Temple's inequality for a cosh-type well in three-dimensional hyperbolic space

(a) A particle in three-dimensional hyperbolic space of curvature −1 has H = −∇² + V with V = 2 cosh²r − 2 sech²r − 8 sech⁶r (ħ²/2m = 1), where r is the distance from a fixed point. E₀ is its lowest energy. Enclose E₀ from the mean and variance of H in simple states, with a proved bound on the next level.
(b) As in (a), with V = 2 cosh²r − 2 sech²r − 12 sech⁶r.
(c) As in (a), with V = 2 cosh²r − 2 sech²r − 20 sech⁶r.

Bounds are rounded outwards (lower ones down, upper ones up). Gaps and percentages come from the rounded numbers as printed.

(a) The ground state has no node, so work among radial states. Here ∇²ψ = ψ″ + 2ψ′ coth r, with weight sinh²r. Put y = sech²r ∈ (0, 1], so that y′ = −2y tanh r, tanh²r = 1 − y and V = 2/y − 2y − 8y³.

Let E₁ be the next level in this sector. The Pöschl–Teller potential V₀ = −30y has levels eₙ = 1 − (4 − 2n)² for n < 2, and a continuum from 1. Since
  y(V − V₀ − 59/4) = 2 − 59y/4 + 28y² − 8y⁴ = (y − 1/4)²[(1 − y)(12 + 8y) + 2] + (25/2)(y − 3/10)² ≥ 0
min–max gives E₁ ≥ −3 + 59/4 = 47/4.

If E₁ ≥ ρ, then (H − E₀)(H − ρ) ≥ 0, so a state of mean energy η < ρ and variance σ² gives Temple's bounds η − σ²/(ρ − η) ≤ E₀ ≤ η. Take ρ = 47/4.

For ψ = φ = (sech r)^(9/2), (H + 45/4)ψ = (2/y + 91y/4 − 8y³)φ. Averaging over the normalized φ², ⟨yⁿ⁺¹⟩/⟨yⁿ⟩ = (2n + 7)/(2(n + 5)), so ⟨1/y²⟩ = 16/5, ⟨1/y⟩ = 8/5, ⟨y⟩ = 7/10, ⟨y²⟩ = 21/40, ⟨y³⟩ = 33/80, ⟨y⁴⟩ = 429/1280 and ⟨y⁶⟩ = 2431/10240. Then
  (ψ, (H + 45/4)ψ) = ⟨2/y + 91y/4 − 8y³⟩ = 16/5 + 637/40 − 33/10 = 633/40
  ‖(H + 45/4)ψ‖² = ⟨4/y² + 91 + 7769y²/16 − 364y⁴ + 64y⁶⟩ = 64/5 + 91 + 163149/640 − 39039/320 + 2431/160 = 161227/640
so η = −45/4 + 633/40 = 183/40 and σ² = 161227/640 − (633/40)² = 4757/3200. Thus E₀ ≥ 183/40 − (4757/3200)/(47/4 − 183/40) = 20057/4592 > 4.367.

So 4.367 ≤ E₀ ≤ 4.575, a gap of 1.7% of the zero-point energy (12.5). Numerically (uncertified) E₀ ≈ 4.4745. On the same scale the lower bound misses it by 0.86%, and the upper by 0.80%. Weinstein's η − σ, which is first order in σ, gives only E₀ ≥ 3.355 for this state.

(b) Put y = sech²r ∈ (0, 1], so that y′ = −2y tanh r, tanh²r = 1 − y and V = 2/y − 2y − 12y³.

The Pöschl–Teller potential V₀ = −30y has levels eₙ = 1 − (4 − 2n)² for n < 2, and a continuum from 1. Since
  y(V − V₀ − 29/2) = 2 − 29y/2 + 28y² − 12y⁴ = (y − 1/4)²[(1 − y)(18 + 12y) + 11/4] + 5(y − 3/8)² ≥ 0
min–max gives E₁ ≥ −3 + 29/2 = 23/2.

Take ρ = 23/2.

For ψ = φ = (sech r)^(9/2), (H + 45/4)ψ = (2/y + 91y/4 − 12y³)φ. Averaging over the normalized φ², ⟨yⁿ⁺¹⟩/⟨yⁿ⟩ = (2n + 7)/(2(n + 5)), so ⟨1/y²⟩ = 16/5, ⟨1/y⟩ = 8/5, ⟨y⟩ = 7/10, ⟨y²⟩ = 21/40, ⟨y³⟩ = 33/80, ⟨y⁴⟩ = 429/1280 and ⟨y⁶⟩ = 2431/10240. Then
  (ψ, (H + 45/4)ψ) = ⟨2/y + 91y/4 − 12y³⟩ = 16/5 + 637/40 − 99/20 = 567/40
  ‖(H + 45/4)ψ‖² = ⟨4/y² + 91 + 7513y²/16 − 546y⁴ + 144y⁶⟩ = 64/5 + 91 + 157773/640 − 117117/640 + 21879/640 = 128967/640
so η = −45/4 + 567/40 = 117/40 and σ² = 128967/640 − (567/40)² = 1857/3200. Thus E₀ ≥ 117/40 − (1857/3200)/(23/2 − 117/40) = 15681/5488 > 2.857.

So 2.857 ≤ E₀ ≤ 2.925, a gap of 0.46% of the zero-point energy (14.9). Numerically (uncertified) E₀ ≈ 2.9108. On the same scale the lower bound misses it by 0.36%, and the upper by 0.095%. Weinstein's η − σ, which is first order in σ, gives only E₀ ≥ 2.163 for this state.

(c) Put y = sech²r ∈ (0, 1], so that y′ = −2y tanh r, tanh²r = 1 − y and V = 2/y − 2y − 20y³.

The Pöschl–Teller potential V₀ = −143y/4 has levels eₙ = 1 − (9/2 − 2n)² for n < 9/4, and a continuum from 1. Since
  y(V − V₀ − 63/4) = 2 − 63y/4 + 135y²/4 − 20y⁴ = (1 − y)[(y − 1/4)²(30 + 20y) + 1/8] ≥ 0
min–max gives E₁ ≥ −21/4 + 63/4 = 21/2.

Take ρ = 21/2.

For ψ = φ = (sech r)^(11/2), (H + 77/4)ψ = (2/y + 135y/4 − 20y³)φ. Averaging over the normalized φ², ⟨yⁿ⁺¹⟩/⟨yⁿ⟩ = (2n + 9)/(2(n + 6)), so ⟨1/y²⟩ = 16/7, ⟨1/y⟩ = 10/7, ⟨y⟩ = 3/4, ⟨y²⟩ = 33/56, ⟨y³⟩ = 429/896, ⟨y⁴⟩ = 715/1792 and ⟨y⁶⟩ = 4199/14336. Then
  (ψ, (H + 77/4)ψ) = ⟨2/y + 135y/4 − 20y³⟩ = 20/7 + 405/16 − 2145/224 = 595/32
  ‖(H + 77/4)ψ‖² = ⟨4/y² + 135 + 16945y²/16 − 1350y⁴ + 400y⁶⟩ = 64/7 + 135 + 559185/896 − 482625/896 + 104975/896 = 310687/896
so η = −77/4 + 595/32 = −21/32 and σ² = 310687/896 − (595/32)² = 7321/7168. Thus E₀ ≥ −21/32 − (7321/7168)/(21/2 + 21/32) = −7475/9996 > −0.748.

So −0.748 ≤ E₀ ≤ −0.656, a gap of 0.48% of the zero-point energy (19.3). Numerically (uncertified) E₀ ≈ −0.6820. On the same scale the lower bound misses it by 0.34%, and the upper by 0.13%. Weinstein's η − σ, which is first order in σ, gives only E₀ ≥ −1.667 for this state.